A Delsarte–Yudin test of 4 mutually unbiased bases in dimension 7 as a ground state of 1/r² on ℂP⁶

N = 28 pure states of a system with 7 levels act as classical particles. Unit vectors x and y have the distance r = √(1 − |⟨x,y⟩|²). The energy E sums 1/r² over all 378 pairs, and E₀ is its minimum. The candidate is 4 of the 8 mutually unbiased bases that are known to exist here.

Bounds are rounded outwards (lower ones down, upper ones up) after allowing for numerical error, which can move even a round value. Unlike other decimals, differences from a bound (also as percentages) use its printed value.

A vector is orthogonal to the 6 others of its basis, and has squared overlap 1/7 with the 21 in other bases.

With t = |⟨x,y⟩|², a pair has f(t) = 1/(1 − t). The zonal polynomials of ℂP⁶ are P₁ = (7t − 1)/6, P₂ = (36t² − 16t + 1)/21, P₃ = (165t³ − 135t² + 27t − 1)/56, … Decimals are calculated from unrounded values, and then rounded.
t | partners n | f | P₁ | P₂ | P₃
0 | 6 | 1 | −1/6 | 1/21 | −1/56
1/7 | 21 | 7/6 | 0 | −9/343 | 25/2401
So E/N = ½ Σ n f = 61/4. The candidate's structure factors S_k = 1 + Σ n P_k are S₁ = 0, S₂ = 36/49, S₃ = 1525/1372, so it's a 1-design. Any configuration's S_k are sums of squares, and for h = Σ c_k P_k,
2E/N = 28c₀ − h(1) + Σ n (f − h) + Σ_(k≥1) c_k S_k.
A bound needs h ≤ f and c₁, c₂, … ≥ 0.

Interpolating f at its own 0, 1/7, 1/7 gives Newton coefficients 1, 7/6, 49/36, and h = 19/16 + (73/54) P₁ + (343/432) P₂. It proves E₀/N ≥ 14.9583, and misses the candidate by (c₂S₂)/2 ≈ 0.292.

With S₁ = 0 the 27 partners have the mean t = 1/9, so Jensen's inequality suggests a tangent there. At t = 1/9, f = 9/8 and f′ = 81/64, so the tangent is h = 261/224 + (243/224) P₁. The slack f − h = (81/64)(t − 1/9)²/(1 − t) is nonnegative on [0, 1). Hence E₀/N ≥ (28c₀ − h(1))/2 = (28 × 261/224 − 9/4)/2, and
15.1875 ≤ E₀/N ≤ 15.2500.

These bounds differ by 0.0625, which is 6.6% of the 0.950 saved over random positions. Of the slack, 75.0% comes from t = 0 and 25.0% from t = 1/7. The candidate is not a ground state: numerical descent reaches a verified E/N ≤ 15.1876, which is below the candidate's E/N by 0.0624, or over 99% of the gap. So 15.1875 ≤ E₀/N ≤ 15.1876.